Levels of a harmonic trap with a Gaussian dimple, bounded by its classical partition function

In the continuum in three dimensions, H = −½∇² + V(r) (ħ = 1, unit mass), with V(r) = r²/2 − e^(−2r²). Bound the lowest level E for ℓ = 0, 1, 2, 4, 5, 6 and 9, from integrals of the Boltzmann factor e^(−tV). Errors, in brackets, are relative to the kinetic energy.

Bounds are rounded outwards (lower ones down, upper ones up). Errors come from the printed numbers, unless stated otherwise.

Dividing out r^ℓ makes each of these levels a ground state in D = 3 + 2ℓ dimensions. There the classical partition function is Z = cJ/(0.5t)^(D/2), with J = ∫r^(D−1) e^(−tV) dr and c = 2^(1−D)/Γ(D/2). Golden–Thompson gives e^(−tE) ≤ Z for every t (Symanzik's bound). One can instead bound the kinetic energy by the density's entropy (log-Sobolev), and then use Gibbs' variational principle. That raises the bound to E ≥ (D ln(e/2) − ln Z)/t, which is exact for an oscillator. For comparison, Hardy's inequality gives E ≥ min[V + 0.125(D − 2)²/r²]. From above, ψ = e^(−tV/2) has the energy ⟨V⟩ + 0.125t²⟨V′²⟩, where V′ = r + 4r e^(−2r²). Integrals are enclosed in interval arithmetic, and errors are measured from the middle of a validated node count's interval.

For ℓ = 0, D = 3, c = 1/(2√π) and 1.2890 < E < 1.2891, with a kinetic energy near 0.865.
- Hardy's inequality gives the minimum of V + 0.125/r², at r ≈ 0.52, so E ≥ 0.015 (147%).
- Symanzik, at t = 2.2: J ≈ 0.7202 and ln Z ≈ −1.737, so E ≥ 0.789 (58%).
- Log-Sobolev, at t = 1.7: J ≈ 0.80991, so tE is at least about 0.9206 + 1.2326, and E ≥ 1.266 (2.7%). Numerically, Gibbs' step causes 80% of the unrounded error.
- The trial state, at t = 1.6: ⟨V⟩ ≈ 0.4977 and ⟨V′²⟩ ≈ 2.77372, so E ≤ 1.386 (11%).

The log-Sobolev bound in the other sectors:
ℓ | c | t | J | ln Z | lower
1 | 1/(12√π) | 1.9 | 0.870014 | −3.06828 | 2.4223 (0.72%)
2 | 1/(120√π) | 1.97 | 1.83778 | −4.69840 | 3.4753 (0.14%)
4 | 1/(30240√π) | 1.997 | 26.52125 | −7.603083 | 5.49747 (0.0047%)
5 | 1/(665280√π) | 2 | 144.17956 | −9.0092688 | 6.499177 (0.00083%)
6 | 1/(17297280√π) | 2 | 936.132481 | −10.39666776 | 7.4997300 (0.00014%)
9 | 1/(670442572800√π) | 2 | 566650.32803 | −14.5560711435 | 10.499990175 (7.6×10⁻⁷%)

The other two lower bounds, the trial state's upper bound, and the true level with its uncertified kinetic energy:
ℓ | Hardy | Symanzik | trial state | E between | ⟨T⟩
1 | 1.44 (76%) | 1.70 (56%) | 2.487 (4.2%) | 2.43170 and 2.43171 | 1.31
2 | 2.49 (55%) | 2.52 (54%) | 3.498 (1.1%) | 3.47784 and 3.47785 | 1.78
4 | 4.49 (37%) | 4.03 (53%) | 5.4989 (0.047%) | 5.497600 and 5.497601 | 2.75
5 | 5.49 (31%) | 4.77 (53%) | 6.49950 (0.0091%) | 6.4992040 and 6.4992041 | 3.25
6 | 6.49 (27%) | 5.51 (53%) | 7.499802 (0.0018%) | 7.49973532 and 7.49973534 | 3.75
9 | 9.49 (19%) | 7.72 (53%) | 10.49999094 (0.000014%) | 10.49999021 and 10.49999022 | 5.25

Hardy beats Symanzik for ℓ = 4, 5, 6 and 9, but never beats log-Sobolev here.